Second-order bounds on the Se–Se midpoint density in HSeSeH

HSeSeH is a chain H–Se–Se–H with dihedral angle τ (0° is cis), with its middle bond along z. It has Se–H = 1.48 Å, Se–Se = 2.36 Å, ∠HSeSe = 97° and τ = 90°. Ĥ is the Coulomb Hamiltonian of 14 electrons (56 more are frozen) in 10 orbitals: 15a² 15b² 16a² 16b² 17a² 17b² 18a² of Hartree–Fock (RHF) in cc-pVDZ, and the 3 virtual combinations closest to the STO-3G space. Its rounded integrals define a finite-basis problem, not the continuum one. Energies are in Eh, with totals counted from E(RHF) = −4800.795 Eh. The Fock levels are 15a −0.979 (90% on Se), 15b −0.849 (82% on Se), 16a −0.547 (64% on Se), 16b −0.514 (72% on Se), 17a −0.435 (100% on Se), 17b −0.361 (96% on Se), 18a −0.359 (96% on Se), 18b 0.140 (100% on Se), 19a 0.324 (51% on H) and 19b 0.329 (51% on H). Percentages are uncertified weights of orbitals on sets of like atoms and, below, of vectors in excitations i → a of the RHF determinant (only the largest are listed).

ψ is the lowest of 2500 ¹A states (in C₂), and A is the Se–Se midpoint density, the density of all electrons halfway between those nuclei (in a₀⁻³). Operators are projected on these states. Enclose ⟨A⟩ in ψ with a width quadratic in the error of the trial states φ: Ritz vectors in the Hartree–Fock determinant's Krylov spaces. A sharp floor under the second level may be used. Bounds are rounded outwards. Widths are taken from the printed bounds; other table entries, intermediate steps and diagnostics use unrounded values.

As exceptions, shares of the width and ratios quoted in the text come from the printed numbers. The bound s on the sine of φ's angle to ψ is rounded up.

The one-electron matrix of A has the rounded eigenvalues 0 (×9), 0.0502, and the frozen electrons add 0.0008. Filling the unrounded ones from either end with 7 pairs gives A₋ = 0 ≤ A ≤ A₊ = 0.102. The second ¹A level (90% 17b → 18b), rounded down, is β = 0.154. A verified Cholesky factorization of Ĥ − β plus a rank-one term proves that only ψ lies below it (this step needs the whole matrix, and is not timed below). Let E and a be the means in φ, r = (Ĥ − E)φ, σ = ‖r‖ and f = (A − a)φ. By Temple and Eckart, the sine of φ's angle to ψ is at most s = σ/√(σ² + (β − E)²).

For x ⊥ φ, subtracting [Ĥ, |x⟩⟨φ| − |φ⟩⟨x|] from A leaves ⟨A⟩ unchanged since ψ is an eigenstate (the hypervirial theorem). In φ, the mean becomes a′ = a − 2⟨r, x⟩ and the spread ρ = ‖f − Kx‖, where K is Ĥ − E projected off φ. Splitting ψ along and across φ then puts ⟨A⟩ between a′ ∓ 2sρ + s²(A∓ − a′ ∓ 2σ‖x‖), and solving Kx ≈ f removes the term linear in s.

Krylov 6 has E = −0.0545 and σ = 0.007484, so s = 0.007484/√(0.007484² + 0.2085²) ≈ 0.0359. It has a = 0.099705, ‖f‖ = 0.01148 and ⟨r, f⟩ = 6.57×10⁻⁷. On f, K has mean 0.90217 and root mean square 0.95555, so the best multiple is x = (0.90217/0.95555²) f = 0.988 f, with ρ = 0.01148×√(1 − (0.90217/0.95555)²) ≈ 0.00378. With x minimizing ρ among m vectors f, Kf, …:
m | ms | ρ | ‖x‖ | a′ | 2sρ | lower | upper
0 | – | 0.0115 | 0 | 0.099705 | 0.000824 | 0.0987 | 0.1006
1 | 14 | 0.00378 | 0.0113 | 0.099704 | 0.000271 | 0.09930 | 0.09998
2 | 27 | 0.00158 | 0.0138 | 0.099700 | 0.000114 | 0.09945 | 0.09982
4 | 44 | 0.000512 | 0.0146 | 0.099698 | 3.67×10⁻⁵ | 0.09953 | 0.09974
8 | 69 | 5.96×10⁻⁵ | 0.0148 | 0.099694 | 4.27×10⁻⁶ | 0.09956 | 0.09971
16 | 110 | 2.54×10⁻⁶ | 0.0148 | 0.099693 | 1.82×10⁻⁷ | 0.09956 | 0.09970

At m = 8 the bounds are 0.099694 − 4.27×10⁻⁶ − 0.00129×(0.0997 + 0.00022) and 0.099694 + 4.27×10⁻⁶ + 0.00129×(0.0023 + 0.00022). The two terms in ρ are then 5.7% of the width, against 87% at m = 0. The last x is 38% 17a² → 18b², 24% 16a 17a → 18b² and 9.3% 15a 17a → 18b², and its largest contributions to a′ − a are −9.7×10⁻⁶ (17a → 19a), 8.9×10⁻⁶ (16a 17a → 18b²) and −5.2×10⁻⁶ (17a² → 18b²).

Diagonalization gives 0.0996925, from which these errors are counted. Each row uses the first m within 15% of its best width, and the last column divides its width by 0.00149, the distance from RHF's 0.10118 to the uncertified true 0.09969 (A₋ or A₊ marks a bound no better than that):
φ | dimension | σ | s | error of a | of the last a′ | width at m = 0 | m used | lower | upper | relative width
RHF | 1 | 0.246 | 0.848 | 0.0015 | 0.0015 | 0.078 | 0 | 0.024 | A₊ | 52
Krylov 2 | 2 | 0.0924 | 0.417 | 0.00079 | 0.00026 | 0.026 | 2 | 0.081 | A₊ | 14
Krylov 4 | 4 | 0.0236 | 0.113 | 0.00021 | 1.4×10⁻⁵ | 0.0058 | 8 | 0.0984 | 0.0998 | 0.94
Krylov 6 | 6 | 0.00748 | 0.0359 | 1.3×10⁻⁵ | 7.6×10⁻⁷ | 0.0019 | 8 | 0.09956 | 0.09971 | 0.10
Krylov 8 | 8 | 0.00307 | 0.0148 | −1.0×10⁻⁵ | 1.3×10⁻⁷ | 0.00071 | 8 | 0.099669 | 0.099695 | 0.017
Krylov 12 | 12 | 0.000373 | 0.00179 | 9.2×10⁻⁸ | <10⁻⁸ | 8.3×10⁻⁵ | 16 | 0.0996921 | 0.0996925 | 0.00027

For RHF the commutator gains less than 15%. From Krylov 2 to Krylov 12, s falls 230-fold, the plain width 310-fold and the corrected one 52000-fold. The RHF value, 0.10117688, is first excluded by Krylov 4, and Krylov 12 proves that correlation in this space lowers ⟨A⟩ by 0.0014843 to 0.0014848 a₀⁻³. Of the uncertified shift, −0.00149, changes of occupation (chiefly 16a −0.029, 17a −0.033, 18b +0.045, 19a +0.032 and 19b +0.031) supply −0.00109. The other −0.00040 is off-diagonal, A_pq times the density matrix, with its largest terms from 16a–17a (2×0.0157×(−0.00684) ≈ −0.00021), 15a–17a (2×0.0188×(−0.00565) ≈ −0.00021) and 15a–16a (2×0.0142×0.00359 ≈ 0.00010).

Changing Se–Se from 2.36 Å, with new orbitals, Krylov 12 gives:
Se–Se | RHF | range | s | m | ρ | a′ | lower | upper
2.10 Å | 0.153 | [0.004, 0.154] | 0.00072 | 16 | 8.0×10⁻⁷ | 0.1519531 | 0.1519529 | 0.1519531
2.80 Å | 0.0491 | [0, 0.0493] | 0.011 | 16 | 1.0×10⁻⁵ | 0.0468976 | 0.0468919 | 0.0468982
3.20 Å | 0.0267 | [0, 0.027] | 0.036 | 16 | 2.2×10⁻⁵ | 0.024115 | 0.024081 | 0.024120
3.80 Å | 0.0116 | [0, 0.0118] | 0.12 | 8 | 4.1×10⁻⁵ | 0.00920 | 0.00907 | 0.00925

So ⟨A⟩ falls at each step from 2.10 Å to 3.80 Å.